O(8) quantum rotors on the ruby lattice

Each site of the infinite ruby lattice (the 3.4.6.4 tiling) has a unit vector n with 8 components, whose squared angular momentum L² has levels l(l + 6). A site has 2 hexagon bonds and 2 triangle bonds.
H = ½ Σ L_i² − 5 Σ_hexagon n_i·n_j − 10 Σ_triangle n_i·n_j.
Bound the ground-state energy per site, e.

Bounds are rounded outwards (lower ones down, upper ones up). Gaps come from the printed bounds.

Write the coupling as −15n·γn, where the matrix γ has 1/6 on hexagon bonds and 1/3 on triangle bonds. Then −1 ≤ γ ≤ 1, and dropping L² gives e ≥ −15. Next give each bond the share |γ_ij| of its ends' kinetic energy. Its ground state is rotation invariant, and there it is |γ_ij| times the pendulum L² − 30 cos θ, with cos θ = n_i·n_j, which is tridiagonal on the zonal harmonics C_l, since cos θ C_l = ((l + 6)C_(l+1) + l C_(l−1))/(2l + 6). Its off-diagonal entries are negative, so putting any positive numbers in place of the C_l bounds it by the least ratio of a row's value to its C_l. Successive ratios C_l/C_(l−1) = 0.359, 0.28, 0.223, 0.185, 0.208, 1, 1, … give at least −10.8. The shares add up to ½ per site, so e ≥ −5.400.

Completing a square gives L_i² ≥ div F_i − F_i² for any tangent field F_i. For a matrix B = b(γ), let F_i be the part of (Bn)_i tangent to the sphere, and s = n_i·(Bn)_i. Then L_i² ≥ 7(B_ii − s) + s² − (Bn)_i², and s² − 7s ≥ −49/4. What is left of H is a quadratic form in unit vectors, which its extreme eigenvalue bounds, so
e ≥ (7/2) tr b − 49/8 − ½ max(b² + 30γ),
with the trace taken per site and the maximum over −1 ≤ γ ≤ 1. Closed walks, with steps u = 1/6 and v = 1/3, give tr γ² = 2u² + 2v² = 5/18, tr γ³ = 2v³ = 2/27, tr γ⁴ = 6u⁴ + 20u²v² + 6v⁴ = 91/648, tr γ⁵ = 30u²v³ + 10v⁵ = 35/486 and tr γ⁶ = 22u⁶ + 132u⁴v² + 138u²v⁴ + 22v⁶ ≈ 0.0893, while tr γ = 0.
b = 5.15 − 2.91γ has tr b = 5.15 and b² + 30γ = 26.5225 + 0.027γ + 8.4681γ² ≤ 35.018, so e ≥ −5.609.
b = 5.59 − 3.03γ − 1.2γ² has tr b ≈ 5.25667 and b² + 30γ = 31.2481 − 3.8754γ − 4.2351γ² + 7.272γ³ + 1.44γ⁴ ≤ 31.851, so e ≥ −3.653.
b = 5.59 − 2.77γ − 1.11γ² − 0.57γ³ has tr b ≈ 5.23944 and b² + 30γ = 31.2481 − 0.9686γ − 4.7369γ² − 0.2232γ³ + 4.3899γ⁴ + 1.2654γ⁵ + 0.3249γ⁶ ≤ 31.3, so e ≥ −3.437.
The spherical model's b = √(30 − 30γ) has tr b ≥ 5.1795 by Gauss quadrature, so e ≥ −2.997, which is the spin-wave energy less 49/8.

From above, independent rotors with |ψ|² = exp(κ cos θ) have ⟨cos θ⟩ = m(κ) = I₄(κ)/I₃(κ) and energy (7/8)κm − 15m². At κ = 6.8, m = 0.5901 and e ≤ −1.712. Let |ψ|² be the distribution of the directions of Gaussian vectors, each component with covariance R = (30 + 0.2 − 30γ)^(−1/2), plus 0.016 in every entry. Their correlation ρ ≥ 0.25285 and 0.38386 across bonds gives ⟨n_i·n_j⟩ = (1225π/4096)ρ ₂F₁(½, ½; 5; ρ²) ≥ 0.23833 and 0.36339. The kinetic energy is ⅛ of the Fisher information under rotations, which forgetting the lengths can't raise. So it is at most 7(R_ii (R⁻¹)_ii − 1) ≤ 2.4919, and e ≤ 2.4919 − 5 × 0.23833 − 10 × 0.36339 ≤ −2.333.

The table collects the lower bounds, by the degree of b. Gaps to −2.333 are relative to the best trial state's |e|, 2.333.
method | e ≥ | gap | seconds
single bonds | −5.400 | 131% | –
degree 1 | −5.609 | 140% | 0.005
degree 2 | −3.653 | 57% | 0.008
degree 3 | −3.437 | 47% | 0.01
degree 5 | −3.149 | 35% | 0.02
degree 8 | −3.042 | 30% | 0.08
square root | −2.997 | 28% | 0.1
So −2.997 ≤ e ≤ −2.333. Second-order perturbation theory gives −(25 + 100)/56 ≈ −2.232, above a trial state. Spin waves give −15 + 7/2 × 5.180 ≈ 3.13, above a trial state.

With N components, the coupling scaled as N(N − 1), and the better lower bound's gap relative to the size of the upper bound:
N | factor | e ≥ (bonds) | e ≥ (square root) | e ≤ | state | gap
2 | 1/28 | −0.212 | −0.172 | −0.086 | product | 100%
3 | 3/28 | −0.611 | −0.412 | −0.224 | product | 84%
5 | 5/14 | −1.97 | −1.17 | −0.77 | Gaussian | 52%
9 | 9/7 | −6.92 | −3.80 | −3.03 | Gaussian | 25%
16 | 30/7 | −22.77 | −12.00 | −10.59 | Gaussian | 13%
32 | 124/7 | −93.33 | −47.94 | −45.06 | Gaussian | 6.4%